Is there a gap in a qubit chain with the moves 0011 ↔ 1001 ↔ 1010, 0100 ↔ 1000 and 0111 ↔ 1110?

Each site of an infinite chain has the states |0⟩, |1⟩, and H = Σhᵢ, where hᵢ acts on 4 consecutive sites as P₁ + P₂ + P₃ + P₄, with orthogonal projectors on
P₁: 2|0011⟩ − |1001⟩ + 2|1010⟩
P₂: 3|0100⟩ − |1000⟩
P₃: |0111⟩ − |1110⟩
P₄: the span of |0001⟩, |1101⟩
Bound Δ, the infimum of the positive spectrum over all finite defects and domain walls between zero-energy states.

All bounds are rounded outwards (lower ones down, upper ones up). The percentage width comes from the printed bounds, as does the percentage after “at least”, which is rounded down.

The moves conserve the count N(1). Up to period 3, the repeating patterns on which no term acts are 0 and 1.

Upper bounds. H maps a finite defect in such patterns only to other shapes and positions of it, and any positive level among these is at least Δ (z is the Bloch phase per step, tried at ±1). A search of hundreds of defects for low levels gave these examples:
- …000 1 000… only hops, in steps of 1. On it 10H = 20 − 3z − 3z⁻¹. At z = 1 this is 7/5.
- …111 0 111… only hops, in steps of 3. On it 2H = 4 − z − z⁻¹. At z = 1 this is 1.
- …111 01110111 000… reaches more than 1000 shapes. Keeping 3, 10, 40, 200, 1000 of them, always adding the narrowest neighbour (widths up to 8, 8, 8, 9, 11), and minimizing ⟨H²⟩/⟨H⟩, which ignores zero modes, gives Δ ≤ 1.66, 0.493, 0.428, 0.423, 0.420.

On 5 sites, h₁+h₂ splits the strings on which it acts into connected classes. Those with the lowest nonzero levels are:
00011 01001 01010 10001: [[130,−20,40,0], [−20,91,−20,−27], [40,−20,40,0], [0,−27,0,99]]/90, characteristic polynomial 45x⁴ − 180x³ + 241x² − 122x + 18, eigenvalues 0.248, 0.720, 1.28, 1.75
00111 01110 10011 10101 11001 11010 11100: [[17,−9,−4,8,0,0,0], [−9,18,0,0,0,0,−9], [−4,0,10,−4,−4,8,0], [8,0,−4,8,0,0,0], [0,0,−4,0,2,−4,0], [0,0,8,0,−4,26,0], [0,−9,0,0,0,0,9]]/18, characteristic polynomial x²(x − 1)(324x⁴ − 1296x³ + 1631x² − 670x + 83), eigenvalues 0 (×2), 0.233, 0.385, 1, 1.61, …
01111 11101: [[1,−1], [−1,3]]/2, characteristic polynomial 2x² − 4x + 1, eigenvalues (2 − √2)/2, (2 + √2)/2

On 7 sites, h₁+h₂+h₃+h₄ has these lowest classes:
0000001 (and 7 more with this spectrum): 1
0000100 0001000 0010000 0100000 1000000: [[19,−3,0,0,0], [−3,20,−3,0,0], [0,−3,10,−3,0], [0,0,−3,10,−3], [0,0,0,−3,1]]/10, eigenvalues 0.000557, 0.716, 1.28, 1.70, …
the 14 strings connected to 0000110: eigenvalues 0.00197, 0.0230, 0.303, 0.723, …
the 32 strings connected to 0000111: eigenvalues 0.0311, 0.0611, 0.170, 0.282, …
the 32 strings connected to 0001111: eigenvalues 0.0437, 0.0652, (7 − 2√10)/9, 0.0873, …
the 16 strings connected to 0011111: eigenvalues 0.182, 0.252, 0.314, 0.337, …
0110111 0111110 1110110: [[3,−1,0], [−1,2,−1], [0,−1,3]]/2, eigenvalues 1/2, 3/2, 2
0111111 1110111 1111110: [[1,−1,0], [−1,4,−1], [0,−1,1]]/2, characteristic polynomial (2x − 1)(2x² − 5x + 1), eigenvalues (5 − √17)/4, 1/2, (5 + √17)/4
1011111 1111011: [[1,−1], [−1,3]]/2, characteristic polynomial 2x² − 4x + 1, eigenvalues (2 − √2)/2, (2 + √2)/2

Lower bounds. Let εₘ be the least nonzero level of m consecutive terms with open ends. Terms more than 3 apart commute, so their products are ≥ 0, and ‖h‖ ≤ 1. Squaring the block and adding its translates, as Knabe did, then gives Δ ≥ (mεₘ − 3²)/(m − 3), which no length below makes positive. More flexibly, a semidefinite program makes Σᵢⱼhᵢhⱼ/(m − |i − j|) − γΣhᵢ/m + Y⊗1 − 1⊗Y ≥ 0 on the block, where Y acts on the excited states of m − 1 terms, within each class of strings that they connect. Over all translates Y cancels and only distant products are missing, so H² ≥ γH and Δ ≥ γ.
m | largest matrix | εₘ ≥ | in the class of | unknowns in Y | γ | seconds
4 | 32 | 0.000556 | 0000100 | 292 | fails (≈ −0.43) | 0.1
5 | 68 | 0.000556 | 00000100 | 1360 | 0.0257 | 1
6 | 125 | 0.000556 | 000000100 | 5736 | 0.0546 | 34
7 | 249 | 0.000556 | 0000000100 | – | not run | 0.1

What mattered at m = 5. Each version of that inequality is limited by a worst block state (uncertified), whose products at distance 0, 1, … add up to about the best γ, in units of its energy. With Y = 0 it has 5, 25, 6, 21, 43% of its energy on successive terms, whereas Y forces equal shares.
version | % of its energy in the leading parts of h | products by distance | γ
Y = 0 | P₂: 49, P₁: 45, P₄: 5, P₃: 1 | 1.000, −0.799, 0.346, −1.258, 0.002 | none
no products beyond distance 3 | P₄: 61, P₃: 31, P₁: 8 | 1.000, −0.256, −0.943, −0.179 | none
full | P₁: 71, P₄: 16, P₂: 13, the rest: <1 | 1.0000, −0.5235, −0.4243, −0.1721, 0.1456 | 0.0257

So 0.0546 ≤ Δ ≤ 0.420, a width of 87% of the upper bound. The level ε₇ ≤ 0.000557, with 42, 6, 51, 1, ≈0, ≈0, ≈0% of its energy on successive terms, lies at least 98% below Δ: the ends put it inside the bulk gap.